Temple and Lehmann bounds for the Debye-screened Cornell potential for bottomonium in the s wave

In the continuum in three dimensions, H = −0.2∇² + V(r), in GeV and GeV⁻¹, for two quarks of mass 5, with V(r) = −0.5e^(−0.8r)/r + 0.25(1 − e^(−0.8r)). Bound the lowest level E with ℓ = 0, using N-term polynomials in r times r e^(−1.25r) or in r² times r e^(−0.4r²) as reduced radial functions. Errors are relative to the binding energy below V(∞) = 0.25.

Bounds are rounded outwards (lower ones down, upper ones up). Errors and the gap come from the printed numbers; errors marked "under" are worst cases, rounded up.

Temple's bound, E ≥ ⟨H⟩ − σ²/(ρ − ⟨H⟩) with σ² = ⟨H²⟩ − ⟨H⟩², follows from (H − E)(H − ρ) ≥ 0. It needs a ρ above ⟨H⟩ and no higher than the rest of this sector's spectrum. Bargmann's limit on the number of levels, ∫ r max(0.25 − V, 0) dr/0.2 ≈ 5.078, doesn't exclude a second one, but a validated node count does, so ρ = 0.25. For reference, node counting gives 0.094780992 < E < 0.094780993. The tables give the N-term Ritz upper bound, that state's variance and Temple bound, and Lehmann's lower bound. Brackets give errors from the middle of the node count's interval.

For u = r e^(−1.25r), Hu/u = 0.5/r − 0.0625 − 0.5e^(−0.8r)/r − 0.25e^(−0.8r). ⟨1/r⟩ = 5/4 = 1.25, ⟨e^(−0.8r)/r⟩ = 3125/4356 ≈ 0.7174013 and ⟨e^(−0.8r)⟩ = 15625/35937 ≈ 0.4347887, so ⟨H⟩ ≈ 0.0951022. The square is 0.25/r² − 0.0625/r + 0.00390625 − 0.5e^(−0.8r)/r² − 0.1875e^(−0.8r)/r + 0.03125e^(−0.8r) + 0.25e^(−1.6r)/r² + 0.25e^(−1.6r)/r + 0.0625e^(−1.6r), so ⟨H²⟩ ≈ 0.78125000 − 0.07812500 + 0.00390625 − 1.18371212 − 0.13451274 + 0.01358715 + 0.47637195 + 0.11618828 + 0.01416930 ≈ 0.00912307 and σ² ≈ 0.00007864. Temple subtracts 0.00007864/0.1549 ≈ 0.0005077.
With u normalized and ru added, the matrices of 1, H and H² are S ≈ [[1, 1.2], [1.2, 1.92]], H ≈ [[0.0951022, 0.10879], [0.10879, 0.362592]] and G ≈ [[0.00912307, 0.00907528], [0.00907528, 0.296938]]. From the unrounded entries, Ritz's equation is λ² − 0.591859λ + 0.0471834 ≈ 0. Lehmann's bound, the best Temple bound in the span, is the root below ρ of det(G − ρH − λ(H − ρS)), here λ² − 2.02251λ + 0.182371 ≈ 0.
N | Ritz | its σ² | its Temple bound | Lehmann
1 | 0.095103 (0.21%) | 0.0000786 | 0.09459 (0.12%) | 0.09459 (0.12%)
2 | 0.09496 (0.12%) | 0.000220 | 0.0935 (0.83%) | 0.09459 (0.12%)
3 | 0.0947879 (0.0045%) | 0.0000530 | 0.09444 (0.22%) | 0.094725 (0.036%)
4 | 0.09478139 (0.00026%) | 6.53×10⁻⁶ | 0.094739 (0.027%) | 0.0947735 (0.0048%)
6 | 0.094781014 (0.000014%) | 3.64×10⁻⁷ | 0.0947786 (0.0015%) | 0.09478078 (0.00014%)
8 | 0.0947809926 (under 4×10⁻⁷%) | 6.34×10⁻⁹ | 0.094780951 (0.000027%) | 0.0947809899 (under 2×10⁻⁶%)
At N = 8 (0.1 s), the Ritz state's innermost 1% of probability carries 86% of σ², and its outermost 1% carries 1%.

For u = r e^(−0.4r²), Hu/u = 0.73 − 0.128r² − 0.5e^(−0.8r)/r − 0.25e^(−0.8r). ⟨r²⟩ = 15/8 = 1.875, ⟨e^(−0.8r)/r⟩ ≈ 0.494222 and ⟨e^(−0.8r)⟩ ≈ 0.396677, so ⟨H⟩ ≈ 0.143720. The square is 0.5329 − 0.18688r² + 0.016384r⁴ − 0.73e^(−0.8r)/r − 0.365e^(−0.8r) + 0.128r e^(−0.8r) + 0.064r²e^(−0.8r) + 0.25e^(−1.6r)/r² + 0.25e^(−1.6r)/r + 0.0625e^(−1.6r), so ⟨H²⟩ ≈ 0.532900 − 0.350400 + 0.096000 − 0.360782 − 0.144787 + 0.053688 + 0.034179 + 0.183298 + 0.069015 + 0.011387 ≈ 0.124498 and σ² ≈ 0.103843. Temple subtracts 0.103843/0.106280 ≈ 0.9771.
Adding r²u gives S ≈ [[1, 1.875], [1.875, 5.85938]], H ≈ [[0.14372, 0.275518], [0.275518, 1.78578]] and G ≈ [[0.124498, 0.106216], [0.106216, 1.02214]]. From the unrounded entries, Ritz's equation is λ² − 0.680402λ + 0.0771162 ≈ 0. Lehmann's is λ² − 0.256581λ − 0.694139 ≈ 0.
N | Ritz | its σ² | its Temple bound | Lehmann
1 | 0.1438 (32%) | 0.1038 | −0.834 (598%) | −0.834 (598%)
2 | 0.1437 (32%) | 0.1056 | −0.850 (609%) | −0.715 (522%)
3 | 0.1173 (15%) | 0.1022 | −0.653 (482%) | −0.412 (326%)
4 | 0.115970 (14%) | 0.1074855 | −0.686 (503%) | −0.390 (312%)
6 | 0.107862 (8.4%) | 0.1085726 | −0.656 (484%) | −0.294 (250%)
8 | 0.1041 (6.0%) | 0.1078 | −0.635 (470%) | −0.244 (218%)
At N = 8 (2.1 s), the Ritz state's innermost 1% of probability carries 81% of σ², and its outermost 1% carries 1%.

With ρ = 0.25, the tables give at best 0.0947809899 ≤ E ≤ 0.0947809926, a gap of 1.7×10⁻⁶%.